The mixture A₃B₂C in a three-dimensional trap, with Gaussian forces

Three bosons A of mass 3, two bosons B of mass 4 and one particle C of mass 2 move in ℝ³, each with p²/2m + ½mx² (ħ = ω = 1). A pair at distance r has V = exp(−r²/2.25) for AA, V = 0.5 exp(−r²/2.25) for AB, V = −2 exp(−r²/2.25) for AC, V = −0.5 exp(−r²/2.25) for BB and V = 2 exp(−r²/2.25) for BC. E is the ground-state energy.

Bounds, including those on the pairs' levels, are rounded outwards (lower ones down, upper ones up). The gap and percentages come from the printed numbers.

The total mass is 9 + 8 + 2 = 19. Post's identity makes H − 3/2 a sum of pair terms ½wp² + ½kr² + V, with k = mm′/19 and w = (m + m′)²/(19mm′). Bazley's projection certifies their levels.
pair | number | k | w | √(wk) | first order | level ≥
AA | 3 | 9/19 | 4/19 | 0.3158 | 0.4737 + 0.6776 | 1.0755
AB | 6 | 12/19 | 49/228 | 0.3684 | 0.5526 + 0.3538 | 0.8940
AC | 3 | 6/19 | 25/114 | 0.26316 | 0.3947 − 1.2467 | −1.0609
BB | 1 | 16/19 | 4/19 | 0.42105 | 0.6316 − 0.3700 | 0.2540
BC | 2 | 8/19 | 9/38 | 0.3158 | 0.4737 + 1.2990 | 1.4110
So E ≥ 1.5 + 3 × 1.0755 + 6 × 0.8940 − 3 × 1.0609 + 0.2540 + 2 × 1.4110 = 9.9838.

The internal kinetic energy of A₃ and B₂ can be reshared, since any normalized mix of pᵢ − P/N, pⱼ − P′/N′ and two species' relative momentum is conjugate to r, with P and P′ their total momenta. A share s from N bosons of total mass M gives like pairs w = 4s/M, and n unlike pairs √w = Σ√(s(N − 1)²/Mn) + √((M + M′)²/19MM′n). A gives 0.097 (was 9/19) to AA, 0.339 (was 8/19) to AB and 0.564 (was 2/19) to AC; B gives 0.341 (was 9/19) to AB, 0.626 (was 8/19) to BB and 0.033 (was 2/19) to BC (0.82 s to optimize).
pair | w, rounded down | √(wk) | first order | level ≥
AA | 0.097 × 4/9 ≥ 0.043111 | 0.1429 | 0.2144 + 0.8280 | 0.9460
AB | [√(0.339 × 2/27) + √(0.341 × 1/48) + √(289/8208)]² ≥ 0.18523 | 0.342034 | 0.5131 + 0.3618 | 0.8623
AC | [√(0.564 × 4/27) + √(121/1026)]² ≥ 0.40002 | 0.3554 | 0.5331 − 1.0884 | −0.7674
BB | 0.626 × 1/2 ≥ 0.31300 | 0.5134 | 0.7701 − 0.3490 | 0.4134
BC | [√(0.033 × 1/16) + √(25/152)]² ≥ 0.20337 | 0.2926 | 0.4389 + 1.3356 | 1.3927
Now E ≥ 1.5 + 3 × 0.9460 + 6 × 0.8623 − 3 × 0.7674 + 0.4134 + 2 × 1.3927 = 10.4084.

From above take exp(−½Σar²), with a = 0.3 for AA, 0.46 for AB, 0.73 for AC, 1.1 for BB and 0.012 for BC. A pair has ⟨r²⟩ = (3/2)R and ⟨exp(−r²/2.25)⟩ = (1 + R/2.25)^(−3/2), where R is its resistance in a network of conductances a. Modes within A have stiffness 3 × 0.3 + 2 × 0.46 + 1 × 0.73 = 2.55 and within B have stiffness 3 × 0.46 + 2 × 1.1 + 1 × 0.012 = 3.592. Energies are rounded up.
pair | R | (3/4)a(1/m + 1/m′) | (3/4)kR | ⟨V⟩ | all such pairs
AA | 2/2.55 ≈ 0.7843 | 0.1500 | 0.2787 | 0.6386 | 3.2019
AB | (2/3)/2.55 + (1/2)/3.592 + 1/2.7837 ≈ 0.7599 | 0.2013 | 0.3600 | 0.3232 | 5.3070
AC | (2/3)/2.55 + 1/2.21379 ≈ 0.7132 | 0.4563 | 0.1690 | −1.3233 | −2.0940
BB | 2/3.592 ≈ 0.5568 | 0.4125 | 0.3517 | −0.3588 | 0.4054
BC | (1/2)/3.592 + 1/1.2451 ≈ 0.94235 | 0.0068 | 0.2976 | 1.1835 | 2.9758
With the centre of mass, E ≤ 11.2961.

So 10.4084 ≤ E ≤ 11.2961. The gap 0.8877 is 8.4% of the trial state's Σ|⟨V⟩| = 10.6, and resharing closed 32% of Post's. Gaussians of the unrounded widths overshoot the reshared levels by totals of 0.0376 for AA, 0.0223 for AB, 0.1014 for AC, 0.0011 for BB and 0.5005 for BC, leaving 0.2248 for the trial state's extra kinetic energy and rounding. Repulsion wins, as E is above the free 9.

Changing only AB gives:
V for AB | A's share to AB | Post | reshared | upper
−0.5 exp(−r²/2.25) | 0.534 | 5.752 | 6.179 | 7.195
0.25 exp(−r²/2.25) | 0.395 | 8.979 | 9.387 | 10.308
exp(−r²/2.25) | 0.218 | 11.846 | 12.341 | 13.168